A donor in a flat parabolic wire

The confinement has ω_x = 2. In effective atomic units and without spin, H = ½p² + 2x² − 1/r. Enclose E, the second level with even parity under x → −x and even parity under y → −y, in the 2D continuum.

Bounds, including intermediate ones, are rounded outwards (lower ones down, upper ones up). Gaps and percentages come from the printed numbers.

Expanded, H = H₀ − 1/r with H₀ = ½p² + 2x². Its normal modes have Ω = 2 along x, and motion along y is free. So its spectrum in the sector starts at E₀ = 1.

Dropping the harmonic terms leaves the Coulomb level n = 3/2, so E ≥ −2/9. Giving 0.27p² to the attraction puts its level n = 3/2 at −(2/9)/0.54. Then H₀ − 0.27p² starts at 1·√0.46 ≥ 0.6782. Together, E ≥ 0.2666.

To prove E ≥ ε, show that H − ε has at most one negative eigenvalue. For a share t of the kinetic energy, write H − ε = [t(p² + λ²)/2 − 1/r] + W. The bracket is diagonal in the Sturmians, which are Coulomb functions with the common exponent λ and ⟨1/r⟩ = 1. Its entries are tλn − 1, with n = radial nodes + |m| + ½, so only the first few are negative. If W ≥ 0, then W ≥ WP(PWP)⁻¹PW for any projector P (Aronszajn), and with P on a few Sturmians that leaves a finite matrix. For one function φ, with w = ⟨s, Wφ⟩ on each Sturmian s, the determinant changes sign, so that one negative eigenvalue is lifted, if ⟨φ, Wφ⟩ + Σw²/(tλn − 1) < 0. Sturmians left out of a table have w = 0.

Take t = 0.23, λ = 2.2 and ε = 0.32. Then H₀ − 0.115p² starts at 1·√0.77 ≥ 0.87749. That is at least ε + tλ²/2 = 0.8766, so W ≥ 0. For the single Sturmian φ with n, abs(m) = 3/2, 0,
  Wφ = [2.541/r − 2.74 + 2x²]φ.
The table has each operator's element between s and φ at λ = 1. By scaling, w is their sum with the weights −2.74/2.2 ≈ −1.2455 and 2/2.2³ ≈ 0.18783, plus 2.541 for s = φ.
s (n, abs(m)) | overlap | x² | w | tλn − 1 | w²/(tλn − 1)
1/2, 0 | −1/2 | −9/8 | 0.4114 | −0.747 | −0.2266
3/2, 0 | 3/2 | 39/8 | 1.588 | −0.241 | −10.46
5/2, 0 | −1 | −63/8 | −0.2337 | 0.265 | 0.2061
5/2, 2 | 0 | −25√3/8 | −1.017 | 0.265 | 3.903
7/2, 0 | 0 | 45/8 | 1.057 | 0.771 | 1.449
7/2, 2 | 0 | 11√15/8 | 1.000 | 0.771 | 1.297
9/2, 0 | 0 | −3/2 | −0.2817 | 1.277 | 0.06214
9/2, 2 | 0 | −3√5/4 | −0.3150 | 1.277 | 0.07770
The last column and ⟨φ, Wφ⟩ = 1.588 add up to −2.1 < 0. That lifts one of the two negative eigenvalues, so E ≥ 0.32.

Now P takes all Sturmians with n ≤ N. The upper bound is Rayleigh–Ritz's in the same shells, with its own λ, and both are checked in interval arithmetic.
N | functions | λ | t | lower | upper | gap/binding | seconds, given λ
3/2 | 2 | 1.7 | 0.24 | 0.52 | 3.3 | 12 | 0.02
5/2 | 4 | 1.4 | 0.28 | 0.57 | 1.51 | 4.0 | 0.02
9/2 | 9 | 2.5 | 0.089 | 0.676 | 1.02 | 1.5 | 0.02
13/2 | 16 | 3 | 0.056 | 0.719 | 0.89 | 0.73 | 0.03
19/2 | 30 | 2 | 0.104 | 0.738 | 0.820 | 0.35 | 0.04
27/2 | 56 | 2.5 | 0.069 | 0.749 | 0.781 | 0.14 | 0.03
39/2 | 110 | 3 | 0.048 | 0.7594 | 0.7676 | 0.035 | 0.04
55/2 | 210 | 4 | 0.0277 | 0.7637 | 0.76516 | 0.0062 | 0.2
79/2 | 420 | 4 | 0.0276 | 0.764838 | 0.764915 | 3.3e-4 | 1
101/2 | 676 | 5 | 0.018 | 0.7649016 | 0.7649072 | 2.4e-5 | 1
The binding energy obeys 0.2350928 ≤ E₀ − E ≤ 0.2350984, and relative gaps use its lower end. The earlier lower bounds fall short of the best upper one by 420% (free atom), 212% (shared kinetic energy) and 189% (one-function projection).

Keeping only the lowest angular momenta, at N = 55/2 and the same λ, with t searched afresh:
max abs(m) | its weight in ψ at N = 101/2 (uncertified) | lower | upper
0 | 0.3080 | 0.22 | 2.6
2 | 0.3996 | 0.54 | 1.34
4 | 0.1714 | 0.685 | 1.00
6 | 0.0702 | 0.727 | 0.88
8 | 0.0290 | 0.733 | 0.820

The best Ritz function's moments (uncertified) are ⟨1/r⟩ ≈ 0.448, ⟨x²⟩ ≈ 0.247 and ⟨y²⟩ ≈ 12.2.

Other levels, bounded the same way:
sector | level | lower | upper | level − E ≥ | ≤
odd in x, even in y | 1 | 2.05495 | 2.05496 | 1.29004 | 1.29006
even in x, odd in y | 1 | 0.61534 | 0.61536 | −0.14957 | −0.14954
odd in x, odd in y | 1 | 2.69364 | 2.69369 | 1.92873 | 1.92879
even in x, even in y | 1 | −1.71715 | −1.71687 | −2.48206 | −2.48177

Varying a factor on the confining frequencies:
factor | E₀ | binding at least | at most
0.3 | 0.3 | 0.22958 | 0.22959
0.7 | 0.7 | 0.23159 | 0.23161
1 | 1 | 0.23509 | 0.23510
1.4 | 1.4 | 0.23917 | 0.23969